The transverse-field Ising model on a polyhedron of 8 triangles and 1 hexagon, at Γ = 2

With Pauli matrices on 8 sites, H = C − Γ Σ Xᵢ and C = Σ J ZᵢZⱼ over 15 bonds:
J = 1 on 1–2, 1–3, 1–4, 2–3, 2–8, 3–4, 3–7, 3–8, 4–5, 4–7, 5–6, 5–7, 6–7, 6–8, 7–8
Bound the lowest energy E₀.

Bounds are rounded outwards (lower ones down, upper ones up), and the values g(b) are rounded down before they are summed. Errors come from the printed bounds.

C is least, −7, in 4 configurations, such as {2,3,4,6} down, which frustrates 2–3, 3–4, 5–7, 7–8. So −7 − 8×2 = −23 ≤ E₀ ≤ −16, the energy with every X = 1. Give each site half of its bonds' energy, of size at most ½Σ|J|. Xᵢ anticommutes with that, so E₀ ≥ −4×√(2² + 1.5²) − 2×√(2² + 2²) − 2×√(2² + 2.5²) ≥ −22.060. That ignores frustration. Sharing out only 0.55C, and bounding the rest by C's minimum, E₀ ≥ −0.45×7 − 4×√(2² + 0.825²) − 2×√(2² + 1.1²) − 2×√(2² + 1.375²) ≥ −21.224.

No off-diagonal element is positive, so E₀ ≥ min Hψ/ψ over configurations, for any ψ > 0 (Barta). Take ψ = r^(C/2) with r = 0.824. If flipping site i raises C by 2bᵢ, then Hψ/ψ = Σ g(bᵢ) with g(b) = −b/2 − 2×0.824ᵇ, which is at least −3.26 at b = 5, −2.923 at 4, −2.619 at 3, −2.358 at 2, −2.148 at 1, −2 at 0, −1.928 at −1, −1.946 at −2, −2.075 at −3, −2.339 at −4, −2.765 at −5. The worst configuration at each value of C:
C | configurations | down spins of the worst | Hψ/ψ
−7 | 4 | {2,3,4,6} | 2g(3) + 2g(2) + 4g(1) ≥ −18.546
−5 | 28 | {2,4,6} | g(4) + 2g(3) + 2g(1) + g(0) + 2g(−1) ≥ −18.313
−3 | 60 | {1,3,5} | 2g(3) + g(2) + 2g(1) + 2g(−1) + g(−2) ≥ −17.694
−1 | 54 | {3,5} | g(5) + g(3) + g(0) + 4g(−1) + g(−2) ≥ −17.537
1 | 36 | {2,4} | g(4) + g(3) + g(1) + 2g(−1) + g(−2) + 2g(−3) ≥ −17.642
3 | 36 | {1,5} | 2g(3) + g(0) + 2g(−1) + 2g(−3) + g(−4) ≥ −17.583
5 | 20 | {3} | g(5) + 2g(−1) + 2g(−2) + 3g(−3) ≥ −17.233
7 | 8 | {4} | g(4) + 2g(−1) + 4g(−3) + g(−4) ≥ −17.418
9 | 8 | {1} | g(3) + g(−1) + g(−2) + 3g(−3) + g(−4) + g(−5) ≥ −17.822
15 | 2 | {} | 4g(−3) + 2g(−4) + 2g(−5) ≥ −18.508
So Barta's bound is E₀ ≥ −18.546.

The eigenvector certifies −17.40594 ≤ E₀ ≤ −17.40593. It has mean X ≈ 0.93, and weight ≈ 0.070 on the 4 minima of C. Optimized Barta and Rayleigh bounds, with sizes counted after symmetry, and errors from that upper end relative to the 1.40593 that it gains below −16:
  log ψ ∝ C (1 parameter): −18.541 (81%) and −17.379 (1.9%)
  a weight per bond (5 parameters): −18.126 (51%) and −17.384 (1.6%)
  + ZᵢZⱼ at distance 2 (9 parameters): −17.591 (13%) and −17.4042 (0.12%)
  + all ZᵢZⱼ (10 parameters): −17.518 (8.0%) and −17.40541 (0.037%)
  + any function of each bᵢ (16 parameters): −17.437 (2.2%) and −17.40588 (<0.01%)
Minimizing ⟨H⟩ subject only to ⟨O†O⟩ ≥ 0 needs no enumeration. It gives −17.478 (5.1%; 33 moments) with O spanned by 1 and single Paulis, −17.478 (5.1%; 74 moments) with bond ZZ too and −17.4077 (0.13%; 444 moments, 0.3 s) with all bond strings.

The two simple lower bounds at other fields, each retuned, with wC shared out among the sites and the rest bounded by C's minimum:
Γ | w | anticommutation ≥ | r | Barta ≥ | E₀ ≤
0.25 | 0.05 | −8.80 | 0.542 | −7.77 | −7.23
1 | 0.25 | −14.12 | 0.732 | −11.79 | −10.39
3 | 0.8 | −28.34 | 0.8691 | −25.90 | −25.01
10 | 1 | −81.46 | 0.9536 | −80.68 | −80.34